Extinction rate of a population with dormancy

Each site of an infinite chain is empty (0) or holds a particle (active, A, or dormant, D). Strings of adjacent sites change as follows:
A → 0 at rate 1
A → D at rate 2
D → A at rate 0.25
A0 → AA and 0A → AA at rate 0.5 each
D → 0 at rate 0.5
AA → AD and AA → DA at rate 1.5 each
Bound the gap α above the empty state: the supremum of the rates at which the mean particle number decays exponentially from every finite start.

Bounds are rounded outwards (lower ones down, upper ones up). Percentages come from the printed bounds.

Let [w] count the occurrences of a pattern w, with * for any site, and let a prime denote the expected rate of change. Empty sites can be eliminated, as in [A0] = [A] − [AA] − [AD]. Then
[A]′ = −2[A] + 0.25[D] − 4[AA] − 0.5[AD] − 0.5[DA]
[D]′ = 2[A] − 0.75[D] + 3[AA]
[AA]′ = [A] − 10[AA] − 0.25[AD] − 0.25[DA] + [A*A] − 4[AAA] − [ADA]
[AD]′ = 3.5[AA] − 3.75[AD] + 0.25[DD] + 0.5[A*D] + 1.5[AAA] − 2[AAD] − 0.5[ADD]
[DA]′ = 3.5[AA] − 3.75[DA] + 0.25[DD] + 1.5[AAA] + 0.5[D*A] − 2[DAA] − 0.5[DDA]
[DD]′ = 2[AD] + 2[DA] − 1.5[DD] + 1.5[AAD] + 1.5[DAA]

Lower bounds. These equations need not close. It is enough to find a combination F, at least a multiple of the particle number, with F′ ≤ −γF in every finite configuration; then α ≥ γ.
- F = 50[A] + 39[D] has F′ = −22[A] − 16.75[D] − 83[AA] − 25[AD] − 25[DA]. On the configurations A, D, AA, AD, DA, DD, −F′/F is 0.44, 0.43, 1.27, 0.72, 0.72, 0.43. In general −F′ − 0.42F = [A] + 0.37[D] + 83[AA] + 25[AD] + 25[DA] ≥ 0, so α ≥ 0.42.
- F = 50[A] + 44[D] − 12[AA] − 9[AD] − 9[DA] − 5[DD] = 37[A] + 39[D] + 9[0A] + 5[0D] + 4[A0] + [AA] has F′ = −24[A] − 20.5[D] − 11[AA] + 1.75[AD] + 1.75[DA] + 3[DD] − 12[A*A] − 4.5[A*D] + 21[AAA] + 10.5[AAD] + 12[ADA] + 4.5[ADD] − 4.5[D*A] + 10.5[DAA] + 4.5[DDA]. On the configurations A, D, AA, AD, DA, DD, −F′/F is 0.48, 0.47, 0.67, 0.50, 0.50, 0.46. In general −F′ − 0.44F = 2[A] + 0.34[D] + 0.8[0D] + 4.28[AA] + 3.01[AD] + 2.21[DA] + 6[0AA] + 12[A0A] + 4.5[A0D] + 6[AA0] + 3[AAA] + 4.5[D0A] ≥ 0, so α ≥ 0.44.

Upper bounds. Ending the process once its particles span more than 2 sites only speeds the decay. The shapes A, D, AA, AD, DA, DD then have the generator G = [[−4,2,1,0,0,0], [0.25,−0.75,0,0,0,0], [2,0,−10,3.5,3.5,0], [0.5,1,0.25,−4.25,0,2], [0.5,1,0.25,0,−4.25,2], [0,1,0,0.25,0.25,−1.5]]. The vector f = (21, 23, 28, 32, 32, 40) has −Gf = (10, 12, 14, 15.5, 15.5, 21) ≤ 0.525f, so α ≤ 0.525. Widths 1, 2, 3, 5, 7 with f optimized give 0.603, 0.518, 0.485, 0.47308, 0.472302 (the last in 2 s).

An F with F′ ≥ −γF likewise gives α ≤ γ. Linear programs over the patterns up to each length, verified in integers, give:
length | α ≥ | α ≤ | seconds
1 | 0.431 | 0.547 | 0.2
2 | 0.4689 | 0.491 | 0.2
3 | 0.47216 | 0.4766 | 0.3
4 | 0.472250 | 0.4733 | 0.9
5 | 0.472250 | 0.47250 | 9

So 0.472250 ≤ α ≤ 0.472302, a width of 0.011% of the upper bound. Counts of single sites reach 91% of the upper bound.